Weighted Anderson clusters for the spin-½ Heisenberg triangular tube

Each cell n ∈ ℤ has spins aₙ, bₙ and cₙ of length ½ (ħ = 1), and

H = Σₙ [aₙ·aₙ₊₁ + bₙ·bₙ₊₁ + cₙ·cₙ₊₁ + 2 (aₙ·bₙ + bₙ·cₙ + aₙ·cₙ)].

Bound the ground-state energy per cell, e, by sharing each coupling among its copies in a finite cluster, equally and then optimally.

Gaps come from the printed, rounded bounds.

If the translates of K add up to H, then e is at least K's lowest level. All bounds are verified and rounded outwards. On the consecutive sites a₁, b₁, c₁, a₂, b₂, c₂ (written a₁…c₂), equal shares give

K = a₁·a₂ + b₁·b₂ + c₁·c₂ + a₁·b₁ + a₂·b₂ + b₁·c₁ + b₂·c₂ + a₁·c₁ + a₂·c₂.

The sectors of K begin at −(5 + 2√13)/4 ≈ −3.053 for total spin 0 (5 multiplets), −2.031 for 1 (9), −0.25 for 2 (5) and 2.25 for 3 (1). So e ≥ −3.053.

On b₁…b₃, equal shares give

K = a₂·a₃ + (1/2) (b₁·b₂ + b₂·b₃) + c₁·c₂ + a₂·b₂ + a₃·b₃ + b₁·c₁ + b₂·c₂ + 2 a₂·c₂.

The sectors of K begin at −3.245 for total spin ½ (14 multiplets), −2.199 for 3/2 (14), −0.874 for 5/2 (6) and 2.25 for 7/2 (1). So e ≥ −3.245.

The lowest multiplet has ⟨a₂·b₂⟩ = −0.004 and ⟨a₃·b₃⟩ = −0.68; ⟨b₁·c₁⟩ = −0.68 and ⟨b₂·c₂⟩ = −0.004. To first order, moving part of a positive coupling to a copy with a higher mean raises the level. Optimizing and rounding gives

K = a₂·a₃ + 0.5 b₁·b₂ + 0.5 b₂·b₃ + c₁·c₂ + 1.75 a₂·b₂ + 0.25 a₃·b₃ + 0.25 b₁·c₁ + 1.75 b₂·c₂ + 2 a₂·c₂.

The sectors of K begin at −2.847 for total spin ½, −2.227 for 3/2, −1.213 for 5/2 and 2.25 for 7/2. So e ≥ −2.847.

Matrix-product states of bond dimension χ give e ≤ −2.007 (χ = 2), −2.197 (χ = 4), −2.301 (χ = 8), −2.331 (χ = 16), −2.341 (χ = 32) and −2.342 (χ = 48). For 11 of the 25 clusters tried, picked by their results, the table has the lower bound with equal shares, that level's total spin, and the bound with optimized shares. A gap is the distance to −2.342 as a fraction of |e| ≈ 2.342.

cluster | spins | states | equal shares | total spin | gap | optimized | gap | time
a₁…c₂ | 6 | 64 | −3.053 | 0 | 30% | −3.053 | 30% | 0.01 s
a₁…a₃ | 7 | 128 | −2.841 | ½ | 21% | −2.827 | 21% | 0.02 s
c₁…a₄ | 8 | 256 | −2.666 | 1 | 14% | −2.663 | 14% | 0.04 s
a₁…c₃ | 9 | 512 | −2.513 | degenerate | 7.3% | −2.484 | 6.1% | 0.04 s
a₁…a₄ | 10 | 1024 | −2.569 | 0 | 9.7% | −2.472 | 5.6% | 0.1 s
b₁…b₄ | 10 | 1024 | −3.041 | 0 | 30% | −2.478 | 5.8% | 0.2 s
c₁…c₄ | 10 | 1024 | −2.569 | 0 | 9.7% | −2.472 | 5.6% | 0.1 s
a₁…b₄ | 11 | 2048 | −2.669 | ½ | 14% | −2.465 | 5.3% | 0.3 s
a₁…c₄ | 12 | 4096 | −2.573 | 0 | 9.9% | −2.460 | 5.0% | 1 s
a₁…a₅ | 13 | 8192 | −2.516 | ½ | 7.4% | −2.437 | 4.1% | 0.8 s
a₁…b₅ | 14 | 16384 | −2.655 | 0 | 13% | −2.416 | 3.2% | 3 s

So −2.416 ≤ e ≤ −2.342. The lower bound comes from the row a₁…b₅, by a separate certificate that is not printed. On a₁…b₄ optimizing gains 0.204. With the rest kept equal, reweighting aₙ·aₙ₊₁, bₙ·bₙ₊₁ and cₙ·cₙ₊₁ alone recovers 35% of the unrounded gain; aₙ·bₙ, bₙ·cₙ and aₙ·cₙ alone, 74% (separate gains need not add up).

On a₁…b₅, the rounded shares below, listed from left to right, prove e ≥ −2.417. This cluster's −2.416 in the table above uses the shares before rounding. At the optimum, some state of the lowest level gives all copies of a term one mean. The means are uncertified.

term | copies' means at equal shares | new shares | common mean at the optimum | trial state
aₙ·aₙ₊₁ | −0.52, −0.22, −0.51, −0.15 | 0.15, 0.34, 0.35, 0.16 | −0.345 | −0.329
bₙ·bₙ₊₁ | −0.52, −0.22, −0.51, −0.15 | 0.15, 0.35, 0.34, 0.16 | −0.345 | −0.329
cₙ·cₙ₊₁ | −0.38, −0.21, −0.40 | 0.2, 0.49, 0.31 | −0.385 | −0.329
aₙ·bₙ | 0.02, −0.0001, −0.05, −0.03, −0.70 | 0.05, 0.63, 0.82, 0.52, −0.02 | −0.270 | −0.226
bₙ·cₙ | −0.36, −0.33, −0.30, −0.33 | 0.08, 0.62, 0.87, 0.43 | −0.200 | −0.226
aₙ·cₙ | −0.36, −0.33, −0.30, −0.33 | 0.08, 0.62, 0.87, 0.43 | −0.200 | −0.227

Periodic rings have the uncertified energies per cell −2.0156 for 3 cells (above [−2.416, −2.342]), −2.4586 for 4 (below) and −2.2390 for 5 (above).

With coupling J on aₙ·bₙ, bₙ·cₙ and aₙ·cₙ, the cluster b₁…b₃ has these rounded best shares. The upper bounds use χ ≤ 16.

J | equal-share bound | shares of bₙ·bₙ₊₁ | aₙ·bₙ | bₙ·cₙ | e ≥ | e ≤
0.5 | −2.078 | 0.5, 0.5 | 0.4, 0.1 | 0.1, 0.4 | −2.075 | −1.444
1 | −2.291 | 0.5, 0.5 | 0.75, 0.25 | 0.25, 0.75 | −2.270 | −1.693
3 | −4.662 | 0.5, 0.5 | 2.75, 0.25 | 0.25, 2.75 | −3.523 | −3.032
4 | −6.120 | 0.5, 0.5 | 3.75, 0.25 | 0.25, 3.75 | −4.232 | −3.756